A particle in a wavy disc with the harmonics 3 and 4

A hard wall follows (0.8ρ cos t, ρ sin t), with ρ = 1 + 0.05 cos 3t + 0.1 cos 4t. Bound the lowest eigenvalue λ of the continuum −∇² inside.

Bounds, including those on the sums u and v, are rounded outwards (lower ones down, upper ones up). Percentages come from the printed bounds.

The area is 0.805π, so Faber–Krahn gives λ ≥ 7.184. In polar coordinates, these two sums solve −∇²ψ = k²ψ exactly, for k = 2.7 and 2.85:

u = J₀(2.7r) + 0.04 J₁(2.7r) cos θ − 0.19 J₂(2.7r) cos 2θ + 0.3 J₃(2.7r) cos 3θ + 1.8 J₄(2.7r) cos 4θ
v = J₀(2.85r) − 0.03 J₁(2.85r) cos θ − 0.15 J₂(2.85r) cos 2θ + 0.26 J₃(2.85r) cos 3θ + 1.4 J₄(2.85r) cos 4θ

Along the part of the wall that symmetry doesn't repeat, with each term rounded to three decimals and left out if that gives zero:

t | r, θ | u on the wall | v on the wall
0° | 0.920, 0.0° | −0.040 + 0.020 − 0.084 + 0.064 + 0.130 = 0.090 | −0.107 − 0.014 − 0.069 + 0.062 + 0.121 = −0.007
15° | 0.884, 18.5° | 0.009 + 0.020 − 0.065 + 0.033 + 0.031 = 0.028 | −0.059 − 0.014 − 0.054 + 0.032 + 0.029 = −0.066
30° | 0.812, 35.8° | 0.115 + 0.018 − 0.024 − 0.014 − 0.068 = 0.027 | 0.048 − 0.013 − 0.020 − 0.014 − 0.064 = −0.063
45° | 0.783, 51.3° | 0.159 + 0.014 + 0.016 − 0.040 − 0.067 = 0.082 | 0.093 − 0.010 + 0.013 − 0.039 − 0.063 = −0.006
60° | 0.859, 65.2° | 0.046 + 0.009 + 0.051 − 0.053 − 0.016 = 0.037 | −0.022 − 0.006 + 0.043 − 0.052 − 0.015 = −0.052
75° | 1.002, 77.9° | −0.145 + 0.004 + 0.081 − 0.045 + 0.114 = 0.009 | −0.208 − 0.002 + 0.066 − 0.044 + 0.106 = −0.082
90° | 1.100, 90.0° | −0.250 + 0.092 + 0.231 = 0.073 | −0.302 + 0.073 + 0.211 = −0.018
105° | 1.072, 102.1° | −0.222 − 0.003 + 0.084 + 0.052 + 0.141 = 0.052 | −0.278 + 0.002 + 0.067 + 0.049 + 0.130 = −0.030
120° | 0.954, 114.8° | −0.085 − 0.008 + 0.056 + 0.067 − 0.023 = 0.007 | −0.151 + 0.005 + 0.046 + 0.064 − 0.022 = −0.058
135° | 0.847, 128.7° | 0.063 − 0.014 + 0.017 + 0.048 − 0.089 = 0.025 | −0.005 + 0.010 + 0.014 + 0.047 − 0.083 = −0.017
150° | 0.812, 144.2° | 0.115 − 0.018 − 0.024 + 0.014 − 0.068 = 0.019 | 0.048 + 0.013 − 0.020 + 0.014 − 0.064 = −0.009
165° | 0.827, 161.5° | 0.092 − 0.021 − 0.061 − 0.029 + 0.025 = 0.006 | 0.025 + 0.015 − 0.051 − 0.028 + 0.023 = −0.016
180° | 0.840, 180.0° | 0.073 − 0.022 − 0.078 − 0.052 + 0.095 = 0.016 | 0.006 + 0.016 − 0.065 − 0.051 + 0.089 = −0.005

A fine grid with a bound on the second derivative proves u ≥ 0.0036 and v ≤ −0.0048 on the whole wall. As v(0) = 1, a nodal domain of v lies inside, so λ ≤ 2.85² = 8.1225. If u were negative somewhere inside, that nodal domain would have the level 2.7², and so by Faber–Krahn an area of at least 0.7933π. For r ≤ 0.15, |Jₘ(x)| ≤ (x/2)ᵐ/m! gives u ≥ J₀(0.405) − 0.013 > 0. The remaining area 0.7825π is too small. So u is positive, and by Barta λ ≥ 2.7² = 7.29. Linear programs for the coefficients, which must leave a margin for the gaps in the grid, give:

highest order | lower | upper | gap/upper | time
0 | 4.73 | 9.48 | 50% | 0.2 s
1 | 4.77 | 9.16 | 48% | 0.4 s
2 | 6.05 | 9.13 | 34% | 0.3 s
4 | 7.36 | 8.04 | 8.5% | 0.5 s
7 | 7.42 | 7.99 | 7.1% | 0.7 s
11 | 7.60 | 7.79 | 2.4% | 1.0 s
17 | 7.667 | 7.723 | 0.73% | 1.4 s

The best lower bound, 7.667, beats Faber–Krahn by 6.7%.